Using the spin of an open shell in a 2-RDM bound: 6 electrons in 6 orbitals of NiF⁺

NiF⁺. It lies along z. We keep 6 electrons in 6 localized ROHF/def2-SVP orbitals of the triplet, and freeze the other 30. Filled in the mean field: 1 = px(F), 2 = py(F). Half filled: 3 = dxz(Ni), 4 = dyz(Ni). Empty: 5 = outer dxz(Ni), 6 = outer dyz(Ni). Outer orbitals lie beyond the valence shells.

H = Σ h_pq E_pq + ½ Σ (pq|rs)(E_pq E_rs − δ_qr E_ps), where E_pq = a_p†a_q + b_p†b_q, and a and b annihilate up and down electrons. Our bounds are for this finite model, defined by these rounded integrals, with h_pq = h_qp, (pq|rs) = (qp|rs) = (rs|pq) and all others zero. Repulsion integrals under 3 were replaced by their mean field. All energies are in millihartree.
h11 = −3754, h22 = −3754, h33 = −3344, h44 = −3344, h55 = −1396, h66 = −1396, h13 = 27, h15 = 139, h24 = 27, h26 = 139, h35 = 212, h46 = 212
(11|11) = 829, (11|22) = 750, (11|33) = 338, (11|44) = 333, (11|55) = 309, (11|66) = 301, (22|22) = 829, (22|33) = 333, (22|44) = 338, (22|55) = 301, (22|66) = 309, (33|33) = 1030, (33|44) = 950, (33|55) = 633, (33|66) = 599, (44|44) = 1030, (44|55) = 599, (44|66) = 633, (55|55) = 514, (55|66) = 471, (66|66) = 514
(12|12) = 40, (13|13) = 26, (15|15) = 15, (24|24) = 26, (26|26) = 15, (34|34) = 40, (35|35) = 120, (36|36) = 11, (45|45) = 11, (46|46) = 120, (56|56) = 22
(11|13) = −78, (11|15) = −50, (11|24) = −66, (11|26) = −43, (22|13) = −66, (22|15) = −43, (22|24) = −78, (22|26) = −50, (33|13) = 93, (33|15) = −11, (33|24) = 83, (33|26) = −10, (33|35) = −240, (33|46) = −215, (44|13) = 83, (44|15) = −10, (44|24) = 93, (44|26) = −11, (44|35) = −215, (44|46) = −240, (55|13) = 46, (55|24) = 42, (55|35) = −75, (55|46) = −78, (66|13) = 42, (66|24) = 46, (66|35) = −78, (66|46) = −75
(12|14) = −6, (12|16) = −3, (12|23) = −6, (12|25) = −3, (12|34) = 3, (12|56) = 4, (13|15) = 9, (13|24) = 22, (13|26) = 8, (13|35) = −30, (13|46) = −27, (14|34) = 5, (15|24) = 8, (15|26) = 11, (15|35) = 10, (15|46) = 8, (23|34) = 5, (24|26) = 9, (24|35) = −27, (24|46) = −30, (26|35) = 8, (26|46) = 10, (34|36) = −12, (34|45) = −12, (34|56) = 17, (35|46) = 99, (36|45) = 11

How cheaply can we narrow the window on the energy E of the lowest triplet, and how much comes from its spin alone? The variational 2-RDM (two-electron reduced density matrix) lower bound, or bootstrap, is a semidefinite program. Its unknowns are the one- and two-body moments (expectation values), and it minimizes ⟨H⟩ under conditions that the true state meets. The moments that it finds, the minimizer, need not be those of any state. They can be taken real, and averaged over spin rotations and the changes of orbitals' signs that leave H unchanged. For an open shell, averaging over rotations makes the program smaller but the bound weaker. We start with the sum rules ⟨N⟩ = 6, ⟨E_pq N⟩ = 6⟨E_pq⟩ and ⟨S²⟩ = 2, and with ⟨O†O⟩ ≥ 0 for every O that removes two electrons (the P condition), adds two (Q) or moves one (G). Our plan from the start is to take the state with Sz = S in place of the average over rotations. In the first step we compare that with some cheap conditions, and then we set a target for the gap. At each later step we try further conditions, going on to larger ones, up to a limit, if none gains much. We shortlist them by their results, and from that list keep the cheapest that meets the target, or else the cheapest that gains at least two thirds as much as the best.

For orbital 1, say, α1 = a1†a1, β1 = b1†b1, α1′ = 1 − α1, n1 = E11, m1 = 2 − n1, q1 = n1 − 1, S1 is its spin, and s1 projects on single occupation. A configuration lists the number of electrons in each orbital. The upper bound comes from a truncated configuration-interaction (CI) trial state, here CISD (up to two electrons moved from 221100), at −13590.546. Its main configurations, with their weights rounded down, are 221100 99.3%, 122100 0.14%, 211200 0.14%, 121110 0.07%, 211101 0.07%, 220011 0.07%. We build several such states with the help of full CI, which is affordable here, and pick one with a small error. Full CI also guides the search, by showing how much is left to gain. Numbers are computed in floating point unless they are called proved. Proved bounds are rounded outwards. Unproved energies and gains can be off by 1 in their last digit, as we round them so that they add up. Working uses the printed numbers, an expectation value given without working uses the unrounded moments, and a 0 may be a small number rounded.

Step 1. P, Q and G give −13593.778, which leaves a gap of 3.232. We show a few of the moments, rounded, in units of 10⁻⁵. We mostly pick ones that differ a lot from the trial state's, or that a test below depends on.
moment | meaning | trial state | minimizer
m1 | holes in px(F) | 325 | 556
m2 | holes in py(F) | 325 | 556
q4 | excess electrons in dyz(Ni) | 121 | 261
m2n6 | holes in py(F) times electrons in outer dyz(Ni) | 100 | 362
n5n6 | electrons in outer dxz(Ni) times electrons in outer dyz(Ni) | 79 | 301
E51E62 | electrons from px(F) to outer dxz(Ni) and from py(F) to outer dyz(Ni) | −1380 | −2972
E53E64 | electrons from dxz(Ni) to outer dxz(Ni) and from dyz(Ni) to outer dyz(Ni) | −2666 | −4975
Against the trial state, the minimizer changes the terms of H that move no electrons by +3.93. Among the others, it saves most on moving two electrons from dxz(Ni) and dyz(Ni) to outer dxz(Ni) and outer dyz(Ni) (−4.09).

In this step we search separately for inequalities that involve the total spin, and reserve up to two numbered tests for them, even if other kinds of test promise more. To find the other numbered tests, we scan thousands of simple inequalities at the minimizer, and pick a few that it breaks, favouring short ones with a large estimated gain. For contrast, we sometimes add one that it meets.

(1) While outer dxz(Ni) holds one electron, the other orbitals have spin ½ or 3/2, to make 1 in all. Then S5·S = ½(S² + S5² − (S − S5)²) is 1 or −½. So S5·S ≥ −½ s5.
⟨S5·S⟩ = ⟨¾ s5 + S1·S5 + S2·S5 + S3·S5 + S4·S5 + S5·S6⟩ = ¾(195) + (−11) + 37 + (−141) + (−46) + 44 = 29.25
⟨½ s5 + S5·S⟩ = ½(195) + 29.25 ≈ 127, so it holds. The trial state gives 243.

Erdahl's T2 condition is ⟨O†O + OO†⟩ ≥ 0 for any sum O of products of a creator followed by two annihilators. The three-body terms cancel.
(2) This tests the spins and occupations of py(F), outer dxz(Ni) and outer dyz(Ni) with the T2 operators u = a5†a2a6, v = b5†a2b6 and w = b5†b2a6, writing (u,v) for ⟨u†v + vu†⟩.
(u,u) = ⟨α2α5′α6 + α2′α5α6′⟩ = ⟨α6 + α2′α5 − α2′α6 − α5α6⟩ = 148 + 39 − 94 − 90 = 3
(v,v) = ⟨α2β5′β6 + α2′β5β6′⟩ = ⟨β6 + α2′β5 − α2′β6 − β5β6⟩ = 148 + 64 − 87 − 90 = 35
(w,w) = ⟨β2β5′α6 + β2′β5α6′⟩ = ⟨α6 + β2′β5 − β2′α6 − β5α6⟩ = 148 + 39 − 87 − 61 = 39
(u,v) = ⟨a5†b6†b5a6⟩ = −29
(u,w) = ⟨a2†b5†b2a5⟩ = −25
(v,w) = ⟨−a2†b6†b2a6⟩ = −7
For O = 2u + v + w, (O,O) = 4(3) + 35 + 39 + 4(−29) + 4(−25) + 2(−7) = −144, which is impossible. The trial state gives 331.

T1 is like T2, but for products of three annihilators.
(3) This tests the amplitude for moving an electron from py(F) to outer dyz(Ni) with the T1 operators u = a2b2a6, v = a4b4a6 and w = a2a6b6.
(u,u) = ⟨α2β2α6 + α2′β2′α6′⟩ = ⟨α6 + α2′β2′ − α2′α6 − β2′α6⟩ = 148 + 26 − 94 − 87 = −7, which is already impossible
(v,v) = ⟨α4β4α6 + α4′β4′α6′⟩ = ⟨1 − α4 − β4 − α6 + α4β4 + α4α6 + β4α6⟩ = 100000 − 50130 − 50130 − 148 + 295 + 6 + 100 = −7, which is already impossible
(w,w) = ⟨α2α6β6 + α2′α6′β6′⟩ = ⟨α2′ − α2′α6 − α2′β6 + α6β6⟩ = 278 − 94 − 87 + 50 = 147
(u,v) = ⟨a4†b4†b2a2⟩ = 7
(u,w) = ⟨b6†b2α2′ − b6†b2α6⟩ = −30 − 0 = −30
(v,w) = ⟨−a2†b6†b4a4⟩ = 26
For O = 3u − 3v + w, (O,O) = 9(−7) + 9(−7) + 147 − 18(7) + 6(−30) − 6(26) = −441, which is impossible. The trial state gives 837.

T2′ extends T2 by letting each of its two squares add its own single annihilators, on any of the same orbitals, to O. Braces limit O to some orbitals. Three sets in braces give the orbitals for each of O's three factors. Doublet or quartet limits O to that spin.
A condition's cost is its number of Lagrange multipliers: one for an equation or inequality, and r(r + 1)/2 for each spin block with r rows, which makes 2034 for P, Q and G. Its least eigenvalue is that of its matrix at the current minimizer, in the moments' units, with a row for each distinct product of operators. Its gain is the rise in the bound when we add it and solve again.
Instead of averaging over rotations, we can take the member |ψ⟩ of the multiplet with Sz = S. Its up and down moments are then separate unknowns, the sum rules say that N↑ − 4, N↓ − 2 and S₊ = Σ a_p†b_p annihilate it, and each block has one change in Sz instead of one spin.
To search for good orbitals for a type of condition, we estimate the gains of many choices, solve with up to three of the most promising, and list the best. Other candidates may just take the orbitals of a numbered test. In all we solve with 15 conditions, and list 9.
condition | cost | least eigenvalue | gain
(1) alone | 1 | – | 0.000
T2 on {5}†{2}{6} | 4 | −24 | 0.027
(3) with any coefficients | 6 | −24 | 0.053
T1 on {2,4,6} | 37 | −34 | 0.144
quartet T1 | 210 | 1.7 | 0.000
T2 on {2,4,6} | 423 | −30 | 0.060
T2 on {2,4,6}†{1,3,5}{1,3,5} | 423 | −67 | 0.498
T2′ on {1,3,5} | 606 | −34 | 0.068
P, Q and G for Sz = S | 5772 | – | 3.041
Taking Sz = S gains most in this table, but we put a low cap on the others' cost. Adding all of T1 instead would gain 1.152 at a cost of 2695. As planned, we take Sz = S from now on, and the gap falls to 0.191. We set a target of 0.04.

Step 2.
moment | meaning | trial state | minimizer
m2n6 | holes in py(F) times electrons in outer dyz(Ni) | 100 | 142
q3q4 | excess electrons in dxz(Ni) times excess electrons in dyz(Ni) | 47 | −5
α3 − β3 | spin density of dxz(Ni) | 99562 | 99515
α4 − β4 | spin density of dyz(Ni) | 99562 | 99515
E53E64 | electrons from dxz(Ni) to outer dxz(Ni) and from dyz(Ni) to outer dyz(Ni) | −2666 | −2765

The negative eigenvalues of the whole T1 matrix, over spin orbitals, add up to −225 in those units, with most weight on products of the orbitals 134 (9%), 234 (9%), 345 (8%) and 346 (8%). Those of T2 add up to −1113, led by 3†34 (3%), 4†34 (3%), 5†34 (3%) and 6†34 (3%).

(4) X = β4 + α6 + β6 − β2′ takes integer values, so X(X − 1) ≥ 0.
⟨½X(X − 1)⟩ = ⟨β2′ − β2′β4 − β2′α6 − β2′β6 + β4α6 + β4β6 + α6β6⟩ = 349 − 312 − 89 − 33 + 73 + 0 + 5 = −7, which is impossible. The trial state gives 0.1.

(5) This tests the amplitude for moving two electrons from py(F) and dxz(Ni) to px(F) and dyz(Ni) with the T1 operators u = b1b3a4, v = b1a3b4 and w = b2a3b3.
(u,u) = ⟨β1β3α4 + β1′β3′α4′⟩ = ⟨β1′ − β1′β3 − β1′α4 + β3α4⟩ = 349 − 312 − 293 + 251 = −5, which is already impossible
(v,v) = ⟨β1α3β4 + β1′α3′β4′⟩ = ⟨β1′ − β1′α3 − β1′β4 + α3β4⟩ = 349 − 264 − 58 + 251 = 278
(w,w) = ⟨β2α3β3 + β2′α3′β3′⟩ = ⟨β2′ − β2′α3 − β2′β3 + α3β3⟩ = 349 − 293 − 58 + 244 = 242
(u,v) = ⟨−a3†b4†b3a4⟩ = −15
(u,w) = ⟨−a4†b1†b2a3⟩ = −11
(v,w) = ⟨b1†b4†b3b2⟩ = −254
For O = 2u + v + w, (O,O) = 4(−5) + 278 + 242 + 4(−15) + 4(−11) + 2(−254) = −112, which is impossible. The trial state gives 9.7.

We can ask that a few orbitals have a positive reduced density matrix, with only the electron numbers and spins that the other orbitals can complete. Its higher moments are new unknowns, shared with any other condition on those orbitals. Spin-resolved P, Q and G count only the part of O|ψ⟩ whose spin equals its Sz = M ≥ 0. With O′ = [S₊, O] and O″ = [S₊, O′], its squared norm is ⟨O†O⟩ − ⟨O′†O′⟩/(2M + 2) + ⟨O″†O″⟩/(2(2M + 2)(2M + 3)).
We solve with 12 conditions, and list 9.
condition | cost | least eigenvalue | gain
(4) alone | 1 | – | 0.001
(5) with any coefficients | 6 | −19 | 0.011
density matrix of {3,4,5} | 205 | – | 0.012
T1 on {3,4,5,6} | 620 | −7.4 | 0.016
density matrices of {1,3,5}, {2,4,6}, {3,4,5} and {3,4,6} | 820 | – | 0.023
spin-resolved P | 906 | −24 | 0.037
spin-resolved Q | 906 | −9.8 | 0.006
T2 on {3,4,5} | 1422 | −1.3 | 0.001
spin-resolved G | 3960 | −49 | 0.058
We keep spin-resolved G, and the gap falls to 0.133.

Step 3.
moment | meaning | trial state | minimizer
m1 | holes in px(F) | 325 | 347
α3 − β3 | spin density of dxz(Ni) | 99562 | 99536
α4 − β4 | spin density of dyz(Ni) | 99562 | 99536
E53 | an electron from dxz(Ni) to outer dxz(Ni) | 671 | 688
E43² | a pair from dxz(Ni) to dyz(Ni) | −3 | −18

The negative eigenvalues of T1 add up to −73, led by 345 (7%), 346 (7%), 334 (5%) and 344 (5%). Those of T2 add up to −379, led by 5†34 (2%), 6†34 (2%), 5†36 (2%) and 6†45 (2%).

(6) This tests the amplitude for moving two electrons from dyz(Ni) and outer dxz(Ni) to dxz(Ni) and outer dyz(Ni) with the T1 operators u = a3b3a5, v = a4b4a5, w = a3b4a6 and x = a1a3b3.
(u,u) = ⟨α3β3α5 + α3′β3′α5′⟩ = ⟨1 − α3 − β3 − α5 + α3β3 + α3α5 + β3α5⟩ = 1
(v,v) = ⟨α4β4α5 + α4′β4′α5′⟩ = ⟨1 − α4 − β4 − α5 + α4β4 + α4α5 + β4α5⟩ = 83
(w,w) = ⟨α3β4α6 + α3′β4′α6′⟩ = ⟨1 − α3 − β4 − α6 + α3β4 + α3α6 + β4α6⟩ = 108
(x,x) = ⟨α1α3β3 + α1′α3′β3′⟩ = ⟨α1′ − α1′α3 − α1′β3 + α3β3⟩ = 240
(u,v) = ⟨a4†b4†b3a3⟩ = −9
(u,w) = ⟨a6†b4†b3a5⟩ = 5
(u,x) = ⟨−a5†a1 + a5†a1α3 + a5†a1β3⟩ = −17
(v,w) = ⟨a3†a6†a5a4⟩ = −93
(v,x) = 0
(w,x) = ⟨a6†b4†b3a1⟩ = 2
For O = 14u + 9v + 7w + x, (O,O) = 196(1) + 81(83) + 49(108) + 240 + 252(−9) + 196(5) + 28(−17) + 126(−93) + 18(0) + 14(2) = −1003, which is impossible. The trial state gives 281. Mixing in 1003/1284 ≈ 78% of the trial state would repair it, so alone it can close at most that much of the gap.

We solve with 15 conditions, and list 10.
condition | cost | least eigenvalue | gain
(6) alone | 1 | – | 0.002
T1 on {2,4,6} | 92 | −1.2 | 0.000
T2 on {1,2} | 116 | 15 | 0.000
density matrix of {1,3,5} | 205 | – | 0.001
T1 on {3,4}{3,4}{1,5,6} | 252 | −3.5 | 0.002
density matrices of {1,2,3}, {1,2,4}, {1,3,5} and {2,4,6} | 820 | – | 0.002
spin-resolved P | 906 | −6.9 | 0.020
spin-resolved Q | 906 | −1.6 | 0.001
T1 on {1,3,4,5,6} | 2660 | −6.7 | 0.039
T2 on {2,4,6}†{3,5}{3,4,5,6} | 2892 | −3.3 | 0.011
We keep T1 on {1,3,4,5,6}, and the gap falls to 0.094.

Step 4. The unit is now 10⁻⁶.
moment | meaning | trial state | minimizer
m2 | holes in py(F) | 3246 | 3430
α3 − β3 | spin density of dxz(Ni) | 995621 | 995461
α4 − β4 | spin density of dyz(Ni) | 995621 | 995417
S3·S4 | spin correlation of dxz(Ni) and dyz(Ni) | 248311 | 248229
E64 | an electron from dyz(Ni) to outer dyz(Ni) | 6712 | 6868
Against the trial state, the minimizer changes the terms of H that move no electrons by +0.336. Among the others, it saves most on moving an electron from dyz(Ni) to outer dyz(Ni) (−0.075), then an electron from dxz(Ni) to outer dxz(Ni) (−0.062), then an electron from py(F) to outer dyz(Ni) (−0.050).

The negative eigenvalues of T1 add up to −232, led by 346 (10%), 134 (9%), 234 (8%) and 125 (8%). Those of T2 add up to −1612, led by 5†34 (3%), 6†34 (3%), 6†46 (2%) and 4†46 (2%).

(7) X = β1′ + α4 − β3 − β5 takes integer values, so X(X − 1) ≥ 0.
⟨½X(X − 1)⟩ = ⟨β3 + β5 − β1′β3 + β1′α4 − β1′β5 − β3α4 + β3β5 − α4β5⟩ = 2915 + 307 − 2909 + 2775 − 307 − 2505 + 0 − 293 = −17, which is impossible. The trial state gives 0.6.

We solve with 10 conditions, and list 8.
condition | cost | least eigenvalue | gain
(7) alone | 1 | – | 0.001
density matrices of {1,2,3}, {1,2,4}, {1,2,5} and {2,4,6} | 820 | – | 0.002
spin-resolved P | 906 | −51 | 0.011
spin-resolved Q | 906 | −11 | 0.001
T2 on {2,4,6} | 1422 | −12 | 0.001
T2′ on {1,3,5}†{4,6}{2,4,6} | 2160 | −37 | 0.019
T1 on {2,3,4,5,6} | 2660 | −29 | 0.017
all of T1 | 8610 | −42 | 0.037
We keep all of T1, and the gap falls to 0.057.

Step 5. The unit is now 10⁻⁵.
moment | meaning | trial state | minimizer
m1 | holes in px(F) | 325 | 334
m2 | holes in py(F) | 325 | 334
α3 − β3 | spin density of dxz(Ni) | 99562 | 99549
α4 − β4 | spin density of dyz(Ni) | 99562 | 99549
E53 | an electron from dxz(Ni) to outer dxz(Ni) | 671 | 681

The negative eigenvalues of T2 add up to −26, led by 5†35 (7%), 6†46 (7%), 3†35 (5%) and 4†46 (5%).

We solve with 12 conditions, and list 10.
condition | cost | least eigenvalue | gain
density matrix of {1,2,3} | 205 | – | 0.000
density matrices of {1,2,3}, {1,2,4}, {1,2,5} and {1,2,6} | 820 | – | 0.000
spin-resolved P | 906 | −5.7 | 0.006
spin-resolved Q | 906 | −3.1 | 0.001
T2 on {1,2,3} | 1422 | 7.2 | 0.000
T2′ on {1,3,5}†{4,6}{2,4,6} | 2160 | −0.23 | 0.000
T2′ on {1,2,3,4} | 9912 | 1.7 | 0.000
T2′ on {1,2,3,4,5,6}†{1,3,5}{1,3,4,5} | 20514 | −1.0 | 0.003
T2 on {2,3,4,5,6} | 33350 | −0.81 | 0.003
T2 on {1,2,3,4,5,6}†{1,4,5}{2,3,4,5,6} | 57468 | −2.8 | 0.021
The last addition has cut the gain of T2′ on {1,3,5}†{4,6}{2,4,6} from 0.019 to 0.000. We keep T2 on {1,2,3,4,5,6}†{1,4,5}{2,3,4,5,6}, and the gap falls to 0.036.

That meets the target. All three spin-resolved conditions, in place of our additions, would leave 0.109. Leaving out each addition in turn would lose 0.002, 0.000, 0.003 and 0.021. So all of T1, the costliest that the target can spare, could now be dropped, which would save 8610 and leave a gap of 0.039. For comparison, P, Q and G for Sz = S would leave 0.067 with all of T1 at a cost of 8610, or 0.028 with all of T2′ at a cost of 109632.

For the conditions that we kept, the Lagrange multipliers write H as a constant plus terms with nonnegative expectation values (a sum-of-squares certificate, too long to print). Rounding them and the trial state, checking in exact arithmetic and rounding the result outwards proves −13590.583 ≤ E ≤ −13590.545.
Evaluating the certificate in the trial state shows where the remaining gap is, rounded so as to add up: 0.001 in P, 0.001 in Q, 0.002 in G, 0.013 in spin-resolved G, 0.005 in all of T1 and 0.014 in T2 on {1,2,3,4,5,6}†{1,4,5}{2,3,4,5,6}. The other condition has under 0.001. Full CI gives −13590.571, so 0.025 of the gap is the trial state's own error.